Ising model on the fcc lattice, with J₁, J₂ and J₅

The infinite fcc lattice consists of the integer points (x, y, z) with x + y + z even, with metric R² = x² + y² + z². Each site has a spin σ = ±1, and H = Σ J σᵢσⱼ, counting each pair once, with couplings labelled by symmetry class.

class | R² | example | pairs per site
1 | 2 | (0,0,0) to (1,1,0) | 6
2 | 4 | (0,0,0) to (2,0,0) | 3
5 | 10 | (0,0,0) to (3,1,0) | 12

Bound the ground-state energy per site, E₀, for (J₁, J₂, J₅) = (3, 1, 1), (4, 3, −1), (−3, −1, 1), (3, −1, 1) and (6, −1, −3).

With spatial averages C = ⟨σᵢσⱼ⟩, the energy per site is E = 6J₁C₁ + 3J₂C₂ + 12J₅C₅. An inequality that holds in every state of a small cluster can be averaged over all the cluster's symmetry images. That makes it a linear constraint on these moments in any configuration, periodic or not. Below, a, b, c, … are the values on a cluster's sites, in order, and brackets give the classes of their pairs. Each step adds a constraint that the last optimum violates, and minimizes E again. The steps were picked from a wider search, with the final certificate known.

For (3, 1, 1), E = 18C₁ + 3C₂ + 12C₅. Term by term, E ≥ −33 at the moments (C₁, C₂, C₅) = (−1, −1, −1).
On the triangle a (0,0,0), b (3,1,0), c (0,1,1) [ac in class 1; ab, bc in 5], ⟨(a+b+c)²⟩ = 3 + 2C₁ + 4C₅ ≥ 1, as the sum is odd, so L₁ = 1 + C₁ + 2C₅ ≥ 0. It was −2 at the last optimum; now linear programming gives E ≥ −21 at (−1, −1, 0).
On the equilateral triangle a (0,0,0), b (1,1,0), c (1,0,1) [all pairs in class 1], (a+b+c)² ≥ 1 gives L₂ = 1 + 3C₁ ≥ 0. It was −2; now E ≥ −13 at (−1/3, −1, −1/3).
On (0,0,0), (3,1,0), (0,2,0) [ac in 2; ab, bc in 5], (a+b+c)² ≥ 1 gives L₃ = 1 + C₂ + 2C₅ ≥ 0. It was −2/3; now E ≥ −11 at (−1/3, −1/3, −1/3).
On a (1,−1,0), b (0,0,0), c (2,0,0), d (1,1,0), e (1,0,1) [ab, ac, ae, bd, be, cd, ce, de in 1; ad, bc in 2], ⟨(a+b+c+d+e)²⟩ = 5 + 16C₁ + 4C₂ ≥ 1, so L₄ = 1 + 4C₁ + C₂ ≥ 0. It was −2/3; now E ≥ −9 at (−1/3, 1/3, −1/3).
The certificate is E + 9 = 6L₁ + 3L₄, in which no term is negative. From above, a search of periodic cells suggests σ = −1 only where 2x + z ≡ 0, 1 mod 4 (4-site cell, chalcopyrite-like order). Per cell 16 of 24, 4 of 12 and 32 of 48 pairs are antiparallel, which matches the optimum, so E₀ = −9.
Relative to the ordering energy (a uniformly random configuration’s energy minus this one’s), 9, the gap went 267%, 133%, 44%, 22%, 0, and dropping one constraint reopens it to 67% (L₁) or 22% (L₄). For general couplings the multipliers are 6J₅ on L₁, 2J₁ − 4J₂ − 2J₅ on L₂ and 3J₂ on L₄. Varying J₂ alone, the proof holds for 0 ≤ J₂ ≤ 1. Below 0 the structure is beaten by σ = −1 only where y ≡ 0 mod 2 (2-site cell, L1₀ order), with moments (−1/3, 1, −1/3).

For (4, 3, −1), E = 24C₁ + 9C₂ − 12C₅. With L₁ to L₄, E ≥ −21 at (0, −1, 1).
On the sites of L₃, (a−b+c)² ≥ 1 gives L₅ = 1 + C₂ − 2C₅ ≥ 0. It was −2; now E ≥ −13 at (−1/3, 1/3, 2/3).
On a (1,0,−1), b (0,0,0), c (2,0,0), d (1,3,0), e (1,0,1) [ab, ac, be, ce in 1; ae, bc in 2; ad, bd, cd, de in 5], ⟨(a+b+c−d+e)²⟩ = 5 + 8C₁ + 4C₂ − 8C₅ ≥ 1, so L₆ = 1 + 2C₁ + C₂ − 2C₅ ≥ 0. It was −2/3; now E ≥ −9 at (−1/3, 1/3, 1/3).
The certificate is E + 9 = 3L₄ + 6L₆. Take σ = −1 only where x + y − z ≡ 0 mod 4 (2-site cell, L1₁ order). Per cell 6 of 12, 6 of 6 and 12 of 24 pairs are antiparallel, and the moments are (0, −1, 0), so E₀ = −9.
Relative to the ordering energy, 9, the gap went 133%, 44%, 0, and dropping one constraint reopens it to 33% (L₄) or 44% (L₆). The simpler choice of σ = +1 everywhere has moments (1, 1, 1), so the certificate's nonzero terms are L₄ = 6 and L₆ = 2, and it lies 3·6 + 6·2 = 30 above the lower bound.

For (−3, −1, 1), E = −18C₁ − 3C₂ + 12C₅. With L₁ to L₆, E ≥ −33 at (1, 1, −1).
On (−2,0,0), (0,0,0), (1,1,0) [bc in 1; ab in 2; ac in 5], (a−b+c)² ≥ 1 gives L₇ = 1 − C₁ − C₂ + C₅ ≥ 0. It was −2; now E ≥ −21 at (1, −1/3, −1/3).
On (0,0,0), (2,0,0), (1,1,0) [ac, bc in 1; ab in 2], (a+b−c)² ≥ 1 gives L₈ = 1 − 2C₁ + C₂ ≥ 0. It was −4/3; now E ≥ −15 at (1/2, 0, −1/2).
The certificate is E + 15 = (3/2)L₃ + 9L₇ + (9/2)L₈. Take σ = −1 only where x + y − z ≡ 0, 2 mod 8 (4-site cell). Per cell 6 of 24, 6 of 12 and 36 of 48 pairs are antiparallel, which matches the optimum, so E₀ = −15.
Relative to the ordering energy, 15, the gap went 120%, 40%, 0, and dropping one constraint reopens it to 5.7% (L₃), 120% (L₇) or 40% (L₈). As C₁ = 1/2 + (1/8)L₃ − (1/4)L₇ − (3/8)L₈, any configuration within ε of E₀ has 1/2 − (1/12)ε ≤ C₁ ≤ 1/2 + (1/12)ε.

For (3, −1, 1), E = 18C₁ − 3C₂ + 12C₅. With L₁ to L₈, E ≥ −13 at (−1/3, 1, −1/3).
The certificate is E + 13 = 6L₁ + 4L₂ + 3(1 − C₂). Take σ = −1 only where y ≡ 0 mod 2 (2-site cell, L1₀ order). Per cell 8 of 12, 0 of 6 and 16 of 24 pairs are antiparallel, which matches the optimum, so E₀ = −13.
Relative to the ordering energy, 13, dropping one constraint reopens the gap to 31% (L₁) or 15% (L₂). For general couplings the multipliers are 6J₅ on L₁, 2J₁ − 2J₅ on L₂ and −3J₂ on (1 − C₂). Varying J₂ alone, the proof holds for J₂ ≤ 0. Above 0 the structure is beaten by σ = −1 only where 2x + z ≡ 0, 1 mod 4 (4-site cell, chalcopyrite-like order), with moments (−1/3, 1/3, −1/3).

For (6, −1, −3), E = 36C₁ − 3C₂ − 36C₅. With L₁ to L₈, E ≥ −39 at (−1/3, 1, 2/3).
On the sites of L₁, (a−b+c)² ≥ 1 gives L₉ = 1 + C₁ − 2C₅ ≥ 0. It was −2/3; now E ≥ −27 at (−1/3, 1, 1/3).
On the sites of L₇, (b+c−a)² ≥ 1 gives L₁₀ = 1 + C₁ − C₂ − C₅ ≥ 0. It was −2/3; now E ≥ −25 at (−1/3, 1/3, 1/3).
On a (1,0,−1), b (1,−1,0), c (−2,0,0), d (0,0,0), e (2,0,0), f (4,0,0), g (1,1,0), k (1,3,0), l (1,0,1), add these lines, whose means follow the arrows:
  2(ab + ad + ae + ag + bd + be + bl + dg + dl + eg + el + gl) → 24C₁
  2(al + bg + de) − 2gk − 3(cd + ef) → −2C₂
  −2(ac + af + ak + cg + cl + fg + fl + kl) − 3(bc + bf + dk + ek) → −28C₅
Over 2⁹ states the least sum is −14, so L₁₁ = 7 + 12C₁ − C₂ − 14C₅ ≥ 0. It was −2; now E ≥ −259/13 at (−1/3, 19/39, 7/39).
On a (1,0,−1), b (0,1,−1), c (1,−1,0), d (0,0,0), e (2,0,0), f (−1,1,0), g (1,1,0), k (0,2,0), l (0,−1,1), m (−1,0,1), o (1,0,1), p (2,1,1), r (1,2,1), s (0,0,2), t (1,1,2), add:
  10(ab + cl + ep) + 8(fm + kr + st) + 6(df + dm + gk + gr + os + ot) + 2(ac + ad + ae + ag + bd + bg + cd + ce + co + dg + dl + do + eg + eo + go + gp + lo + op) + bf + bk + lm + ls + pr + pt → 132C₁
  −4(ao + cg + de) → −12C₂
  −8(as + at + bs + bt + ck + cr + ef + em + fp + kl + lr + mp) → −96C₅
  al + ap + bc + be + bm + br + cp + el + fl + kp + lt + ps − 4(bo + dp + gl) → 0, in a further class 3, with R² = 6
Over 2¹⁵ states the least sum is −56, so L₁₂ = 14 + 33C₁ − 3C₂ − 24C₅ ≥ 0. It was −36/13; now E ≥ −320/17 at (−8/51, 2/51, 37/102).
On a (1,0,−1), b (1,−1,0), c (−2,0,0), d (0,0,0), e (2,0,0), f (1,1,0), g (1,3,0), k (1,0,1), l (1,0,3), add:
  2(ab + ad + ae + af + bd + be + bk + df + dk + ef + ek + fk) → 24C₁
  2(ak + bf + de) − 2(cd + fg + kl) → 0, in class 2
  −2(cf + ck + dg + dl + fl + gk) − 3(ac + ag + bc + bl + eg + el) → −30C₅
Over 2⁹ states the least sum is −14, so L₁₃ = 7 + 12C₁ − 15C₅ ≥ 0. It was −11/34; now E ≥ −357/19 at (−7/57, 7/19, 7/19).
The certificate is E + 357/19 = (33/19)L₁₁ + (8/19)L₁₂ + (2/19)L₁₃. Take σ = −1 only where z ≡ 0 mod 3 (3-site cell). Per cell 8 of 18, 2 of 9 and 8 of 36 pairs are antiparallel, and the moments are (1/9, 5/9, 5/9), so −357/19 ≤ E₀ ≤ −53/3. The gap, (8/19)·(8/3) = 64/57, comes from L₁₂ = 8/3. The search did not close it.
Relative to the ordering energy, 53/3, the gap went 121%, 53%, 42%, 13%, 6.5%, 6.4%, and dropping one constraint widens it to 7.5% (L₁₁), 13% (L₁₂) or 6.5% (L₁₃). The simpler choice of σ = +1 everywhere has moments (1, 1, 1), so the certificate's nonzero terms are L₁₁ = 4, L₁₂ = 20 and L₁₃ = 4, and it lies (33/19)·4 + (8/19)·20 + (2/19)·4 = 300/19 above the lower bound.

The searches whose results were kept took 2 s.